Borromean windows of AABB and its parts, in barrier-ringed wells

Particles move in the three-dimensional continuum at zero total momentum, with H = Σkᵢpᵢ² + gΣxᵢⱼ v(rᵢⱼ), p = −i∇ and v(r) = −exp(−r²) + 0.05 exp(−(r/4)²). Here k = ħ²/2m is 1 for A and 1/4 for B, and x is 0 for AA, 1 for AB and 0.4 for BB. Like particles are bosons. For AAB, ABB and AABB, numbered as written, bound the critical g above which H has negative spectrum. Which can be bound while none of their parts is?

Bounds are rounded outwards (lower ones down, upper ones up), which can only narrow a proved window. The table's ratios come from the printed bounds, and are also rounded outwards.

Counting nodes at zero energy shows that p² + gv first binds at g₀ ∈ [3.8762, 3.8763]. So a pair binds at g₀(kᵢ + kⱼ)/x, which is in [4.845, 4.846] for AB and [4.845, 4.846] for BB.
If the kinetic energy T is at least Σaᵢⱼpᵢⱼ², with each pᵢⱼ conjugate to rᵢⱼ, then H ≥ 0 for g ≤ g₀ min(a/x). The naive shares (kᵢ + kⱼ)/(number of bodies − 1) drop each pair's overall motion, and Hall and Post's (kᵢ + kⱼ)(mᵢ + mⱼ)/Σm do not. Better still, take a simplex with squared edges Dᵢⱼ, put (Dⱼₗ − Dᵢₗ)/2Dᵢⱼ of each spectator's pₗ into pᵢⱼ, match T whenever pᵢ = −pⱼ and the rest vanish, and tune D until a is nearly proportional to x. Shares and their equations are exact rationals, used unrounded, and decimals of a/x are rounded down. In the other direction, a trial state has negative energy above g = ⟨T⟩/⟨−Σxv⟩.

AAB. For AB, the naive a/x = 5/8 gives 2.422, and Hall and Post's 25/24 gives 4.037. Edges D₁₂ = 61 and D₁₃ = 34 give p₁₂ = (p₁ − p₂)/2 and p₁₃ = (p₁ − p₃)/2 − (27/68)p₂. Matching needs
a₁₂ + (3721/2312) a₁₃ = 2
(1/4) a₁₂ + (4673/4624) a₁₃ = 5/4
so T = (29/1875) p₁₂² + (2312/1875) (p₁₃² + p₂₃²). Now a/x ≥ 1.233, and nothing binds up to 4.779.

ABB. For AB and BB, the naive a/x = (5/8, 5/8) gives 2.422, and Hall and Post's (25/36, 10/9) gives 2.691. Edges D₁₂ = 38 and D₂₃ = 25 give p₁₂ = (p₁ − p₂)/2 − (13/76)p₃ and p₂₃ = (p₂ − p₃)/2. Matching needs
1.4503 a₁₂ + (1/4) a₂₃ ≈ 1.25
0.2164 a₁₂ + a₂₃ ≈ 0.5
so T ≈ 0.8058 (p₁₂² + p₁₃²) + 0.3256 p₂₃². Now a/x ≥ (0.8057, 0.8140), and nothing binds up to 3.123.

AABB. For AB and BB, the naive a/x = (5/12, 5/12) gives 1.615, and Hall and Post's (5/8, 1) gives 2.422. Edges D₁₂ = 100, D₁₃ = 61 and D₃₄ = 32 give p₁₂ = (p₁ − p₂)/2, p₁₃ = (p₁ − p₃)/2 − (39/122)p₂ − (29/122)p₄ and p₃₄ = (p₃ − p₄)/2. Matching needs
a₁₂ + 2.6874 a₁₃ ≈ 2
(1/4) a₁₂ + 1.5834 a₁₃ + (1/4) a₃₄ ≈ 1.25
0.2752 a₁₃ + a₃₄ ≈ 0.5
so T ≈ 0.007015 p₁₂² + 0.7416 (p₁₃² + p₁₄² + p₂₃² + p₂₄²) + 0.2959 p₃₄². Now a/x ≥ (0.7415, 0.7397), and nothing binds up to 2.867.

Sums of correlated Gaussians (their number and time in brackets) give upper bounds. The last column is the critical g relative to the g at which one of the cluster's pairs first binds, so it is at most 1.
cluster | critical g ≥ | ≤, small basis | ≤, large basis | ratio
AAB | 4.779 | 4.862 (8, 0.08 s) | 4.843 (32, 0.7 s) | [0.986, 1.000]
ABB | 3.123 | 3.453 (8, 0.1 s) | 3.451 (32, 1.1 s) | [0.644, 0.713]
AABB | 2.867 | 3.201 (10, 0.3 s) | 3.200 (48, 6.6 s) | [0.591, 0.661]
AAB is bound with no bound part for 4.843 < g ≤ 4.845. ABB is bound with no bound part for 3.451 < g ≤ 4.845. AABB has negative spectrum before any pair does, but ABB is only excluded up to 3.123, so which of them binds first is undecided.